Moment hierarchy for the spin-1/2 Heisenberg model on the square-hexagon-dodecagon lattice with centred dodecagons, J = (1, 1, 1, 1)

Spins 1/2 sit on the infinite square-hexagon-dodecagon lattice with centred dodecagons. Its 2D cell has 13 sites (A, B1 to B12), and B9(1,−1) is B9 shifted by (1,−1) cells. Each cell's 30 bonds form four symmetry classes:
class 1, J₁ = 1: B1–B3, B2–B9(1,−1), B4–B5, B6–B8(1,−1), B7–B12(0,−1), B10–B11(0,−1) (making dimers)
class 2, J₂ = 1: B1–B5, B2–B6, B3–B4, B7–B10, B8–B9, B11–B12 (making dimers)
class 3, J₃ = 1: B1–B2, B3–B7(1,0), B4–B8(1,0), B5–B11, B6–B10, B9–B12 (making dimers)
class 4, J₄ = 1: A–B1, A–B2, A–B3(−1,0), A–B4(−1,0), A–B5, A–B6, A–B7, A–B8, A–B9, A–B10, A–B11, A–B12 (spokes, making twelve-arm stars)
H = Σ J Sᵢ·Sⱼ counts each bond once, with ħ = 1. Bound the ground-state energy per site, e.

Bounds and proved ranges are rounded outwards (lower ends down, upper ends up), and a tiny safety margin can shift even round values. Gaps and percentages come from the printed numbers.

Let c₁, c₂, c₃, c₄ be the means of ⟨S·S⟩ over each class. Then e = (6/13)c₁ + (6/13)c₂ + (6/13)c₃ + (12/13)c₄. Adding angular momenta shows c₁ + c₃ ≥ −1 on a two-arm star (B1, B2, B3) and c₂ + 2c₄ ≥ −3/4 on a triangle (A, B1, B5). Multiplying by 6/13 and 6/13 and summing gives e ≥ −0.8077.

Any state bounds e from above. These repeat a unit along the given cell vectors, perhaps with commuting or disjoint gates on top, so that interval arithmetic can evaluate them on the infinite lattice.
optimized unit | repeated by | e ≤
26 unentangled spins | (1,0) (1,−2) | −0.3722
26 spins with 60 commuting gates exp(−iθSᶻSᶻ), one a bond, in local axes | (1,0) (1,−2) | −0.5131
two 13-site clusters | (1,0) (1,−2) | −0.4937
two 13-site clusters joined by six 4-site gates | (1,0) (1,−2) | −0.5411

The matrix ⟨P†Q⟩ over any list of operators is positive semidefinite in every state. A ground state averaged over symmetries keeps its energy, so entries can be equated under translations and 12 point operations, and many vanish or coincide by spin symmetries and time reversal. Optimizing over the remaining entries, or moments, is a semidefinite program, whose dual certificate is verified in interval arithmetic. Lists are centred on A and B1, with 1 included, and reach is the sum of an operator's sites' distances from the centre, in bonds. For example, with A, B1, B2 as sites 0 to 2, the matrix's real part, summed over components, includes
P \ Q | S₀ | S₁ | S₂ | iS₀×S₁ | iS₀×S₂
S₀ | 3/4 | c₄ | c₄ | −c₄ | −c₄
S₁ | c₄ | 3/4 | c₃ | c₄ | 0
S₂ | c₄ | c₃ | 3/4 | 0 | c₄
iS₀×S₁ | −c₄ | c₄ | 0 | 3/8 − (1/2)c₄ | (1/2)c₃
iS₀×S₂ | −c₄ | 0 | c₄ | (1/2)c₃ | 3/8 − (1/2)c₄

rung | operators added (how many at each centre) | moments | e ≥ | relative gap to −0.5411 | uncertified c₁, c₂, c₃, c₄ | seconds
1 | Sᵢ to reach 1 (13+5) | 14 | −1.1251 | 108% | −0.750, −0.656, −0.656, −0.188 | <0.1
2 | Sᵢ to reach 4 (91+66) | 181 | −1.1193 | 107% | −0.743, −0.663, −0.668, −0.175 | <0.1
3 | Sᵢ·Sⱼ on bonds to reach 3 (36+22) | 269 | −0.7903 | 46% | −0.572, −0.430, −0.440, −0.135 | 0.1
4 | Sᵢ×Sⱼ on bonds to reach 4 (42+32) | 533 | −0.6143 | 14% | −0.420, −0.339, −0.325, −0.124 | 0.4
5 | rank-2 SᵢSⱼ on bonds to reach 3 (36+22) | 533 | −0.6143 | 14% | −0.420, −0.339, −0.325, −0.124 | 0.3
6 | products of spins two steps apart to reach 2 (198+51) | 1370 | −0.6061 | 12% | −0.423, −0.342, −0.324, −0.113 | 2
7 | Sᵢ to reach 5 (127+111); Sᵢ·Sⱼ on bonds to reach 4 (42+32); rank-2 SᵢSⱼ on bonds to reach 4 (42+32); three-spin products to reach 2 (264+24) | 4210 | −0.6004 | 11% | −0.434, −0.326, −0.308, −0.116 | 16
Rank 2 is the symmetric traceless part of the tensor product, and pairs two steps apart get all three products. Three-spin products live on connected triples, as Sᵢ(Sⱼ·Sₖ) and Sᵢ·(Sⱼ×Sₖ). The levels of a two-arm star require c₁ + c₃ ≥ −1, but rungs 1, 2 and 3 have −1.406, −1.411 and −1.012. Rung 4 has −0.745.

Starting from rung 6's −0.6061, each group of operators is either dropped or extended by one shell, and the extensions' gains were used to choose rung 7:
operators | e ≥ if dropped | next reach (how many) | moments | e ≥ if extended
Sᵢ | −0.6271 | 5 (127+111) | 1461 | −0.6053
Sᵢ·Sⱼ on bonds | −0.6061 | 4 (42+32) | 1492 | −0.6061
Sᵢ×Sⱼ on bonds | −0.6197 | 5 (66+56) | 2186 | −0.6057
rank-2 SᵢSⱼ on bonds | −0.6061 | 4 (42+32) | 1492 | −0.6061
products of spins two steps apart | −0.6143 | 3 (270+108) | 2026 | −0.6061
three-spin products | absent | 2 (264+24) | 2859 | −0.6007
Dropping Sᵢ costs most, 0.021 or 32% of that rung's gap. Of the extensions that were run, that of three-spin products gains most, 0.0054 or 8.3% of that rung's gap. Adding Sᵢ·Sⱼ on bonds gained 0.329 at first, but none of that is lost by dropping them now.

Rung 7 raises the −0.8077 worked out above to −0.6004, with a separate certificate that isn't printed. So −0.6004 ≤ e ≤ −0.5411, which is 0.1689 to 0.2282 below the unentangled state's −0.3722. Diagonalizing 13 sites with periods (1,0) (0,1) gives an uncertified −0.5664. Minimizing and maximizing a mean under rung 6 and e ≤ −0.5411 bounds it too.
symmetry-averaged mean | rung 7, uncertified | best trial state | proved range
c₁ | −0.434 | −0.377 | −0.660 to −0.154
c₂ | −0.326 | −0.347 | −0.586 to −0.023
c₃ | −0.308 | −0.279 | not run
c₄ | −0.116 | −0.085 | −0.180 to −0.001
S·S on A–B3 (2 steps) | 0.060 | not run | −0.113 to 0.152
S·S on A–B2(−1,0) (3 steps) | −0.002 | not run | −0.207 to 0.195
S·S on A–A(1,0) (3 steps) | −0.100 | not run | ≥ −0.375
S·S on A–B1(0,−1) (4 steps) | 0.017 | not run | not run
S·S on A–B1(0,1) (4 steps) | 0.036 | not run | not run

At other values of J₂, rung 6 and a state with commuting gates, its repeating unit and angles chosen afresh for each row, give these bounds, beside the rung's uncertified means:
J₂ | e ≥ | e ≤ | relative gap | c₁ | c₂ | c₃ | c₄ | S·S on A–B3
0.25 | −0.5341 | −0.4376 | 22% | −0.52 | −0.07 | −0.34 | −0.14 | 0.08
0.5 | −0.5478 | −0.4560 | 20% | −0.49 | −0.16 | −0.36 | −0.13 | 0.07
0.75 | −0.5717 | −0.4811 | 19% | −0.46 | −0.25 | −0.35 | −0.12 | 0.06
1.25 | −0.6500 | −0.5524 | 18% | −0.38 | −0.42 | −0.29 | −0.11 | 0.04
1.5 | −0.7014 | −0.5968 | 18% | −0.35 | −0.47 | −0.27 | −0.10 | 0.04
2 | −0.8156 | −0.7160 | 14% | −0.31 | −0.53 | −0.24 | −0.08 | 0.04